Quantum Max Cut on a triangulated polyhedron with 10 vertices, with weights

On 10 qubits, hᵢⱼ = (1 − SWAPᵢⱼ)/2 projects on a singlet. Bound the top eigenvalue λ of Σ w hᵢⱼ over the 24 edges:
w = 3 on 1–2, 2–3, 2–9
w = 2 on 2–4, 2–8, 2–10, 4–5, 4–6, 5–8, 6–10, 7–8, 7–10
w = 1 on 1–4, 1–10, 3–4, 3–8, 4–8, 4–10, 5–6, 5–7, 6–7, 8–9, 8–10, 9–10

Bounds are rounded outwards (lower ones down, upper ones up). Percentages come from the printed bounds, and the share of λ that the matching achieves is rounded down.

Any state's score bounds λ from below. A maximum cut, {1,3,5,6,8,9,10} | {2,4,7}, misses 1–10, 2–4, 3–8, 5–6, 5–8, 6–10, 8–9, 8–10, 9–10, and scores 27/2 as a product state. Singlets on the matching 2–9, 4–5, 6–10, 7–8 leave 1/4 on the other edges, and score 9 + 30/4 = 16.5.

From above, a star of d edges has Σh ≤ (d+1)/2, so the positive parts of 2⟨h⟩ − 1 form a fractional matching. Its dual, yᵢ + yⱼ ≥ w with y = 3 on {2} and 1 on {4…8,10} (0 elsewhere), gives λ ≤ (39 + 9)/2 = 24.

Squares of Hermitian operators are nonnegative, and expand by h² = h and {hᵢⱼ, hᵢₖ} = (hᵢⱼ + hᵢₖ − hⱼₖ)/2. Images are under the 6 symmetries generated by (3 9)(4 10)(5 7) and (1 3)(5 6)(8 10).
  (2 − (h₁,₂ + h₂,₃ + h₂,₉))² = 4 − 2(h₁,₂ + h₂,₃ + h₂,₉) − 0.5(h₁,₃ + h₁,₉ + h₃,₉), weight 9
  (7 − 3(h₁,₂ + h₂,₃ + h₂,₉) − 2(h₂,₄ + h₂,₈ + h₂,₁₀))² ≤ 49 − 15(h₁,₂ + h₂,₃ + h₂,₉) − 11(h₂,₄ + h₂,₈ + h₂,₁₀) − 3(h₁,₄ + h₁,₁₀ + h₃,₄ + h₃,₈ + h₈,₉ + h₉,₁₀) − 2(h₄,₈ + h₄,₁₀ + h₈,₁₀) (non-edges dropped), weight 12
  (5 − 2(h₁,₄ + h₃,₄ + h₄,₅ + h₄,₆))² = 25 − 10(h₁,₄ + h₃,₄ + h₄,₅ + h₄,₆) − 2(h₁,₃ + h₁,₅ + h₁,₆ + h₃,₅ + h₃,₆ + h₅,₆), weight 3, 3 images
  (3 − 2(h₄,₅ + h₄,₆ + h₅,₆))² = 9 − 6(h₄,₅ + h₄,₆ + h₅,₆), weight 10, 3 images
  (3 − 2(h₄,₅ + h₄,₈ + h₅,₈))² = 9 − 6(h₄,₅ + h₄,₈ + h₅,₈), weight 7, 3 images
The weighted sum is ≥ 0, with constant 9×4 + 12×49 + 3×3×25 + 3×10×9 + 3×7×9 = 1308. Dropping non-edges, each coefficient of −h should reach 66w:
  1–2, 2–3, 2–9: 9×2 + 12×15 = 198
  1–4, 1–10, 3–4, 3–8, 8–9, 9–10: 12×3 + 3×10 = 66
  2–4, 2–8, 2–10: 12×11 = 132
  4–5, 4–6, 5–8, 6–10, 7–8, 7–10: 3×10 + 10×6 + 7×6 = 132
  4–8, 4–10, 8–10: 12×2 + 7×6 = 66
  5–6, 5–7, 6–7: 3×2 + 10×6 = 66
So λ ≤ 1308/66 < 19.8182.

Diagonalization certifies 18.41202 ≤ λ ≤ 18.41203. Measured from the lower end, the stars are 30% off and these squares 7.6%. At level k of a hierarchy, a semidefinite program finds the best sum of squares of degree-k polynomials in Paulis or swaps:
  Pauli level 1 (12 moments): λ ≤ 23.6211, 28% off
  swap level 1 (132 moments): λ ≤ 18.8539, 2.4% off
  Pauli level 2 (132 moments, 0.1 s): λ ≤ 18.5624, 0.82% off
  swap level 1 plus products of two edges (663 moments, 2 s): λ ≤ 18.41203, <0.001% off

Uncertified ⟨h⟩ at swap level 1 (in brackets, the top eigenstate), for one edge of each symmetry class: 0.63 (0.65) on 1–2, 0.43 (0.40) on 1–4, 0.27 (0.24) on 2–4, 0.66 (0.68) on 4–5, 0.17 (0.11) on 4–8, 0.17 (0.10) on 5–6.

Total spin 5 scores 0. For each lower total spin S, the top eigenvalue, and its bound from swap level 1 with ⟨hS²⟩ = S(S+1)⟨h⟩ imposed:
  S = 4, irrep [9,1], dimension 10 − 1 = 9: x/2 ≈ 8.962, where x³ − 32x² + 288x − 640 = 0; bound 8.963
  S = 3, irrep [8,2], dimension 45 − 10 = 35: 13.433; bound 13.946
  S = 2, irrep [7,3], dimension 120 − 45 = 75: 17.168; bound 17.400
  S = 1, irrep [6,4], dimension 210 − 120 = 90: 18.412; bound 18.845
  S = 0, irrep [5,5], dimension 252 − 210 = 42: 17.549; bound 18.058
Only S = 1 has a bound reaching λ.

By the printed squares alone, the matching achieves 16.5/19.8182 ≥ 83.2% of λ.